Density-matrix conditions for an octagonal bipyramid in the Hubbard model

The 10 sites have one orbital each, and the 24 bonds are 1–2–…–9, 1–8, 1–9, 1–10, 2–9, 2–10, 3–9, 3–10, 4–9, 4–10, 5–9, 5–10, 6–9, 6–10, 7–9, 7–10 and 8–10. The Hamiltonian is H = −t Σ hᵢⱼ + U Σ nᵢ↑nᵢ↓, where hᵢⱼ = Σσ (c†ᵢσ cⱼσ + h.c.) hops along a bond. Here t = 1 and U = 2, so energies are in units of t.

We bound E₀, the lowest energy of this finite lattice model with five electrons and any spin, by minimizing ⟨H⟩ under conditions that every two-electron density matrix obeys. The dual solutions are verified in interval arithmetic.

Bounds are rounded outwards (lower ones down, upper ones up). Gaps, gains and their percentages come from the printed numbers, and those marked ≤ are rounded up.

The one-electron levels are −5.123, −1.414 (twice), 0 (three times), 1.414 (twice), 2 and 3.123, so five free electrons leave an open shell, with three in the two orbitals at −1.414. The best determinant found gives E₀ ≤ −13.3006 and a Lanczos vector of spin 1/2 over 5400 determinants gives E₀ ≤ −13.4995, a correlation energy of 0.1989.

Averaged over spin rotations and the 32 permutations of the sites that preserve H, the one- and two-electron density matrices have 176 distinct entries, which fix ⟨H⟩ and are tied by ⟨Σnᵢ⟩ = 5 and ⟨c†c(Σnᵢ − 5)⟩ = 0. Condition D asks for ⟨A†A⟩ ≥ 0 for every combination A of products cc, which gives blocks of 55 singlet and 45 triplet pairs. Alone, it lets all 10 electron pairs take the ground state of two electrons with the one-body terms divided by 4. That energy is at least −2.4190 for a singlet and −1.6344 for a triplet, so E₀ ≥ 10×(−2.4190) = −24.1900. This puts 4.89 electrons in one orbital.

Q does the same for c†c†, and G for c†c less a constant, with 100 charge and 100 spin operators. T1 and T2 ask for ⟨A†A + AA†⟩ ≥ 0 with A made of ccc or of c†cc, in which three-electron terms cancel; T2 has 1000 spin-½ and 450 spin-3/2 operators. Symmetry splits the blocks further.

conditions | largest block | seconds | E₀ ≥ | gap/correlation energy
DQ | 16 | 0.2 | −13.912 | 207%
DG | 22 | 0.4 | −13.655 | 78%
DQG | 22 | 0.4 | −13.5851 | 43%
DQG + T1 | 63 | 1.8 | −13.5791 | 40%
DQG + T2 terms within a bond | 27 | 0.5 | −13.5851 | 43%
DQG + T2 terms on any two sites | 60 | 0.8 | −13.5847 | 43%
DQG + T1 + T2 | 192 | 16 | −13.5389 | 20%
DQG at Sᶻ = ½, without the spin average | 43 | 2.4 | −13.5547 | 28%

The optima found violate the missing conditions by these lowest eigenvalues, for A with a unit vector of coefficients over distinct products of spin orbitals.

optimum | Q (singlet, triplet) | G (charge, spin) | T1 (spin ½, 3/2) | T2 (spin ½, 3/2)
D | −1.5, −1.5 | −0.28, −7.3 | −1.5, −1.5 | −7.3, −7.3
DQ | imposed | −0.030, −0.046 | −0.021, −0.0085 | −0.070, −0.073
DG | −0.13, ≥ 0 | imposed | −0.13, ≥ 0 | −0.14, −0.0030
DQG | imposed | imposed | −0.0086, ≥ 0 | −0.0072, −0.0030
DQG + T1 | imposed | imposed | imposed | −0.0045, −0.0029

A most violated T2 operator at the DQG optimum has 1%, 43% and 56% of its weight on one, two and three sites. Of the 0.0462 that T1 and T2 gain together, T1 alone brings 13% and T2 within bonds 0%. Taking one block out of DQG lowers its unrounded bound by 0.156 for D's singlets, 0.156 for G's spin block, 0.070 for Q's singlets, 0.020 for D's triplets and 0.007 for G's charge block, and by under 0.001 for Q's triplets. Some of the uncertified optimal moments compare with the symmetry-averaged trial state's as follows.

moment | DQ | DQG | all five | trial state
⟨n₁⟩ | 0.527 | 0.528 | 0.529 | 0.529
⟨n₉⟩ | 0.392 | 0.387 | 0.386 | 0.385
⟨n₁↑n₁↓⟩ | 0.015 | 0.035 | 0.039 | 0.043
⟨n₉↑n₉↓⟩ | 0.007 | 0.023 | 0.027 | 0.029
⟨h₁₂⟩ | 0.810 | 0.815 | 0.817 | 0.821
⟨h₁₉⟩ | 0.482 | 0.482 | 0.483 | 0.483
⟨S₁·S₂⟩ | −0.094 | −0.073 | −0.073 | −0.073
⟨S₁·S₉⟩ | −0.032 | −0.025 | −0.024 | −0.023
natural occupation 2 | 1.457 | 1.462 | 1.466 | 1.474
natural occupation 3 | 1.457 | 1.462 | 1.466 | 1.474
natural occupation 4 | 0.017 | 0.024 | 0.021 | 0.016

As the electron number N varies, the first three rungs give these lower bounds.

N | best determinant | trial spin | E₀ ≤ | DQ | DG | DQG | last gap/correlation energy
2 | −10.00892 | 0 | −10.04018 | −10.04020 | −10.04019 | −10.04019 | ≤0.04%
3 | −11.270 | 1/2 | −11.325 | −11.428 | −11.343 | −11.343 | 33%
4 | −12.527 | 1 | −12.602 | −12.787 | −12.639 | −12.637 | 47%
5 | −13.3006 | 1/2 | −13.4995 | −13.912 | −13.655 | −13.5851 | 43%
6 | −14.045 | 0 | −14.353 | −14.924 | −14.434 | −14.416 | 20%
7 | −13.680 | 1/2 | −14.002 | −14.854 | −14.211 | −14.175 | 54%